Replacing an exponential by a rational function for an exponential well in three dimensions

(a) A particle in three dimensions has H = −∇² + V with V = −80e^(−r) (ħ²/2m = 1). E₀ is its lowest energy. Enclose E₀ using only rational arithmetic for the lower bound.
(b) E₀ is its lowest energy with angular momentum ℓ = 1. The rest is as in (a).
(c) E₀ is its lowest energy with angular momentum ℓ = 3. The rest is as in (a).

Bounds are rounded outwards (lower ones down, upper ones up). Gaps and percentages come from the rounded numbers as printed.

(a) The ground state has no node, so work among radial states. Here ∇²ψ = ψ″ + 2ψ′/r, with weight r².

For real W(r), integrating ‖ψ′ + Wψ‖² by parts gives H = A†A + U, with A = d/dr + W and U = V + div W − W², where div W = W′ + 2W/r (it is enough to treat ψ that vanish near r = 0). As A†A ≥ 0, E₀ ≥ inf U, and a number lies under U if the difference can be written with no negative term. Cutting the series of e^r makes the well deeper, so V may be replaced by a rational function under it.

With V ≥ −80/(1 + r) and W = (13r + 2)/(2(r + 1)),
  div W − W² = −(169r³ − 78r − 8)/(4r(r + 1)²)
  r(r + 1)²(U + 145/3) = 73r³/12 + 50r²/3 − 73r/6 + 2 = (r − 1/3)²(73r/12 + 1409/144) + (175/16)(r − 13/45)² ≥ 0
so E₀ ≥ −145/3 > −48.34.

With V ≥ −80/(1 + r + r²/2) and W = (86r + 1)/(4(r² + 2r + 2)),
  div W − W² = −(7052r³ − 1204r² − 2071r − 16)/(16r(r² + 2r + 2)²)
  r(r² + 2r + 2)²(U + 175/4) = 175r⁵/4 + 175r⁴ − 1003r³/4 + 421r²/4 − 249r/16 + 1 = (r − 1/2)²[(r − 1/6)²(175r/4 + 144) + 268r²/3 + 77r/144] + 53r³/16 + 5r²/16 ≥ 0
so E₀ ≥ −175/4 = −43.75.

Upper bound. With the true V, ψ = e^(−ar) has ⟨H⟩ = a² − 80(2a/(2a + 1))³, least near a = 3.23. For a = 3, E₀ ≤ 9 − 80(6/7)³ = −14193/343 < −41.37.

So −43.75 ≤ E₀ ≤ −41.37, a gap of 23% of the kinetic energy (10.4). Numerically (uncertified) E₀ ≈ −42.766. On the same scale the lower bounds −48.34 and −43.75 miss it by 54% and 9.5%, and the upper by 13%.

(b) Writing ψ = rYf(r), with Y a spherical harmonic, makes f a radial function in 5 dimensions, with ∇²f = f″ + 4f′/r and weight r⁴.

For real W(r), integrating ‖f′ + Wf‖² by parts gives H = A†A + U, with A = d/dr + W and U = V + div W − W², where div W = W′ + 4W/r (it is enough to treat f that vanish near r = 0).

With V ≥ −80/(1 + r) and W = (6r + 1)/(r + 1),
  div W − W² = −4(9r³ − 3r² − 8r − 1)/(r(r + 1)²)
  r(r + 1)²(U + 112/3) = 4r³/3 + 20r²/3 − 32r/3 + 4 = (r − 2/3)²(4r/3 + 76/9) + 20/81 ≥ 0
so E₀ ≥ −112/3 > −37.34.

With V ≥ −80/(1 + r + r²/2) and W = 20r/(r² + 2r + 2),
  div W − W² = −20(17r² − 8r − 10)/(r² + 2r + 2)²
  (r² + 2r + 2)²(U + 95/3) = 95r⁴/3 + 380r³/3 − 740r²/3 + 280r/3 + 20/3 = r(r − 4/5)²(95r/3 + 532/3) + (84/5)(r − 3/5)² + 232/375 ≥ 0
so E₀ ≥ −95/3 > −31.67.

Upper bound. With the true V, f = e^(−ar) has ⟨H⟩ = a² − 80(2a/(2a + 1))⁵, least near a = 3.57. For a = 7/2, E₀ ≤ 49/4 − 80(7/8)⁵ = −58947/2048 < −28.78.

So −31.67 ≤ E₀ ≤ −28.78, a gap of 22% of the kinetic energy (12.9). Numerically (uncertified) E₀ ≈ −29.532. On the same scale the lower bounds −37.34 and −31.67 miss it by 61% and 17%, and the upper by 5.8%.

(c) Writing ψ = r³Yf(r), with Y a spherical harmonic, makes f a radial function in 9 dimensions, with ∇²f = f″ + 8f′/r and weight r⁸.

For real W(r), integrating ‖f′ + Wf‖² by parts gives H = A†A + U, with A = d/dr + W and U = V + div W − W², where div W = W′ + 8W/r (it is enough to treat f that vanish near r = 0).

With V ≥ −80/(1 + r) and W = 3,
  div W − W² = −3(3r − 8)/r
  r(r + 1)(U + 127/5) = 82r²/5 − 198r/5 + 24 = (82/5)(r − 99/82)² + 39/410 ≥ 0
so E₀ ≥ −127/5 = −25.4.

With V ≥ −80/(1 + r + r²/2) and W = 4,
  div W − W² = −16(r − 2)/r
  r(r² + 2r + 2)(U + 118/7) = 6r³/7 + 236r²/7 − 660r/7 + 64 = (r − 4/3)²(6r/7 + 36) + 4r/21 ≥ 0
so E₀ ≥ −118/7 > −16.86.

With V ≥ −80/(1 + r + r²/2 + r³/6) and W = 7/2,
  div W − W² = −7(7r − 16)/(4r)
  r(r³ + 3r² + 6r + 6)(U + 977/68) = 36r⁴/17 + 584r³/17 + 1644r²/17 − 5088r/17 + 168 = (r − 1)²(36r²/17 + 624r/17 + 168) + 32r³/17 ≥ 0
so E₀ ≥ −977/68 > −14.37.

Upper bound. With the true V, f = e^(−ar) has ⟨H⟩ = a² − 80(2a/(2a + 1))⁹, least near a = 3.70. For a = 7/2, E₀ ≤ 49/4 − 80(7/8)⁹ < −11.80.

So −14.37 ≤ E₀ ≤ −11.80, a gap of 18% of the kinetic energy (13.9). Numerically (uncertified) E₀ ≈ −12.096. On the same scale the lower bounds −25.40, −16.86 and −14.37 miss it by 96%, 34% and 16%, and the upper by 2.1%.